The curvature of the energy in N for hard-core bosons on a square with a triangular roof

The bonds ⟨ij⟩ are 1–2, 1–4, 1–5, 2–3, 2–5, 3–4. N bosons, at most one to a site, have H = Σ [V nᵢnⱼ − t(bᵢ†bⱼ + bⱼ†bᵢ)]. With E(N) the lowest eigenvalue, is G = E(N + 1) + E(N − 1) − 2E(N) positive?
  (a) N = 3; t = 3; V = −1
  (b) N = 3; t = 1 on 1–5, 2–5 and 2 elsewhere; V = −2 on 3–4, −1 on 1–4, 2–3 and 3 elsewhere

Bounds are rounded outwards (lower ones down, upper ones up). Percentages come from the rounded numbers as printed.

(a) Take N = 2. No off-diagonal element is positive, so by Perron–Frobenius some ground state is nonnegative and has every symmetry. Up to the site permutation (1 2)(3 4), the amplitudes (with their weights) are ψ₁ on 11000 (1), ψ₂ on 10100 (2), ψ₃ on 10010 (2), ψ₄ on 10001 (2), ψ₅ on 00110 (1), ψ₆ on 00101 (2). The weight w counts the configurations that share an amplitude. H is symmetric for the squared norm Σ wψ², and ⟨H⟩ = Σ wψ(Hψ)/Σ wψ². On the amplitudes, H acts as
  (Hψ)₁ = −ψ₁ − 6ψ₂ − 6ψ₄
  (Hψ)₂ = −3ψ₁ − 6ψ₃ − 3ψ₅ − 3ψ₆
  (Hψ)₃ = −6ψ₂ − ψ₃ − 3ψ₆
  (Hψ)₄ = −3ψ₁ − 4ψ₄ − 3ψ₆
  (Hψ)₅ = −6ψ₂ − ψ₅
  (Hψ)₆ = −3ψ₂ − 3ψ₃ − 3ψ₄ − 3ψ₆
For any positive ψ, the lowest level is a weighted average of the entry-by-entry ratios Hψ/ψ, as the overlap of ψ with that nonnegative ground state shows. So the least ratio is a lower bound (Barta), while ⟨H⟩ is an upper bound. ψ = (18, 19, 15, 13, 11, 16) gives Hψ = (−210, −225, −177, −154, −125, −189), with ratios of about −11.67, −11.84, −11.8, −11.85, −11.36, −11.81. The least gives E(2) ≥ −154/13 ≥ −11.8462, and ⟨H⟩ = (−3780 − 8550 − 5310 − 4004 − 1375 − 6048)/(324 + 722 + 450 + 338 + 121 + 512) ≤ −11.7823.

Take N = 3. The amplitudes (with their weights) are ψ₁ on 11100 (2), ψ₂ on 11001 (1), ψ₃ on 10110 (2), ψ₄ on 10101 (2), ψ₅ on 10011 (2), ψ₆ on 00111 (1). Now
  (Hψ)₁ = −5ψ₁ − 3ψ₃ − 3ψ₄ − 3ψ₅
  (Hψ)₂ = −3ψ₂ − 6ψ₄
  (Hψ)₃ = −3ψ₁ − 5ψ₃ − 3ψ₆
  (Hψ)₄ = −3ψ₁ − 3ψ₂ − ψ₄ − 6ψ₅ − 3ψ₆
  (Hψ)₅ = −3ψ₁ − 6ψ₄ − 2ψ₅
  (Hψ)₆ = −6ψ₃ − 6ψ₄ − ψ₆
ψ = (28, 18, 20, 30, 24, 25) gives Hψ = (−362, −234, −259, −387, −312, −325), with ratios of about −12.93, −13, −12.95, −12.9, −13, −13. The least gives E(3) ≥ −13, and ⟨H⟩ = (−20272 − 4212 − 10360 − 23220 − 14976 − 8125)/(1568 + 324 + 800 + 1800 + 1152 + 625) ≤ −12.9470.

Take N = 4. The amplitudes (with their weights) are ψ₁ on 11110 (1), ψ₂ on 11101 (2), ψ₃ on 10111 (2). Now
  (Hψ)₁ = −4ψ₁ − 6ψ₃
  (Hψ)₂ = −7ψ₂ − 3ψ₃
  (Hψ)₃ = −3ψ₁ − 3ψ₂ − 6ψ₃
ψ = (26, 23, 30) gives Hψ = (−284, −251, −327), with ratios of about −10.92, −10.91, −10.9. The least gives E(4) ≥ −142/13 ≥ −10.9231, and ⟨H⟩ = (−7384 − 11546 − 19620)/(676 + 1058 + 1800) = −6425/589 ≤ −10.9083.

Hence G ≥ −10.9231 − 11.8462 − 2·(−12.947) = 3.1247 and G ≤ −10.9083 − 11.7823 − 2·(−13) = 3.3094, a range of 5.8% of the uncertified numerical value 3.203. So G > 0, and at any chemical potential μ strictly between −1.1008 and 2.0239, E − μN is lower at N = 3 than at 2 or 4.

(b) Take N = 2. Up to the site permutation (1 2)(3 4), the amplitudes (with their weights) are ψ₁ on 11000 (1), ψ₂ on 10100 (2), ψ₃ on 10010 (2), ψ₄ on 10001 (2), ψ₅ on 00110 (1), ψ₆ on 00101 (2). Now
  (Hψ)₁ = 3ψ₁ − 4ψ₂ − 2ψ₄
  (Hψ)₂ = −2ψ₁ − 4ψ₃ − 2ψ₅ − ψ₆
  (Hψ)₃ = −4ψ₂ − ψ₃ − ψ₆
  (Hψ)₄ = −ψ₁ + ψ₄ − 2ψ₆
  (Hψ)₅ = −4ψ₂ − 2ψ₅
  (Hψ)₆ = −ψ₂ − ψ₃ − 2ψ₄ − 2ψ₆
ψ = (18, 38, 31, 8, 34, 19) gives Hψ = (−114, −247, −202, −48, −220, −123), with ratios of about −6.33, −6.5, −6.52, −6, −6.47, −6.47. The least gives E(2) ≥ −202/31 ≥ −6.5162, and ⟨H⟩ = (−2052 − 18772 − 12524 − 768 − 7480 − 4674)/(324 + 2888 + 1922 + 128 + 1156 + 722) = −661/102 ≤ −6.4803.

Take N = 3. The amplitudes (with their weights) are ψ₁ on 11100 (2), ψ₂ on 11001 (1), ψ₃ on 10110 (2), ψ₄ on 10101 (2), ψ₅ on 10011 (2), ψ₆ on 00111 (1). Now
  (Hψ)₁ = −2ψ₃ − ψ₄ − ψ₅
  (Hψ)₂ = 9ψ₂ − 4ψ₄
  (Hψ)₃ = −2ψ₁ − 5ψ₃ − ψ₆
  (Hψ)₄ = −ψ₁ − 2ψ₂ + 3ψ₄ − 4ψ₅ − 2ψ₆
  (Hψ)₅ = −ψ₁ − 4ψ₄ + 2ψ₅
  (Hψ)₆ = −2ψ₃ − 4ψ₄ − 2ψ₆
ψ = (10, 3, 26, 8, 5, 19) gives Hψ = (−65, −5, −169, −50, −32, −122), with ratios of about −6.5, −1.67, −6.5, −6.25, −6.4, −6.42. The least gives E(3) ≥ −13/2 = −6.5, and ⟨H⟩ = (−1300 − 15 − 8788 − 800 − 320 − 2318)/(200 + 9 + 1352 + 128 + 50 + 361) ≤ −6.4480.

Take N = 4. The amplitudes (with their weights) are ψ₁ on 11110 (1), ψ₂ on 11101 (2), ψ₃ on 10111 (2). Now
  (Hψ)₁ = −ψ₁ − 2ψ₃
  (Hψ)₂ = 6ψ₂ − 2ψ₃
  (Hψ)₃ = −ψ₁ − 2ψ₂ − 2ψ₃
ψ = (20, 5, 23) gives Hψ = (−66, −16, −76), with ratios of about −3.3, −3.2, −3.30. The least gives E(4) ≥ −76/23 ≥ −3.3044, and ⟨H⟩ = (−1320 − 160 − 3496)/(400 + 50 + 1058) = −1244/377 ≤ −3.2997.

Hence G ≥ −3.3044 − 6.5162 − 2·(−6.448) = 3.0754 and G ≤ −3.2997 − 6.4803 − 2·(−6.5) = 3.22, a range of 4.6% of the numerical value 3.134. So G > 0, and at any chemical potential μ strictly between 0.0682 and 3.1436, E − μN is lower at N = 3 than at 2 or 4.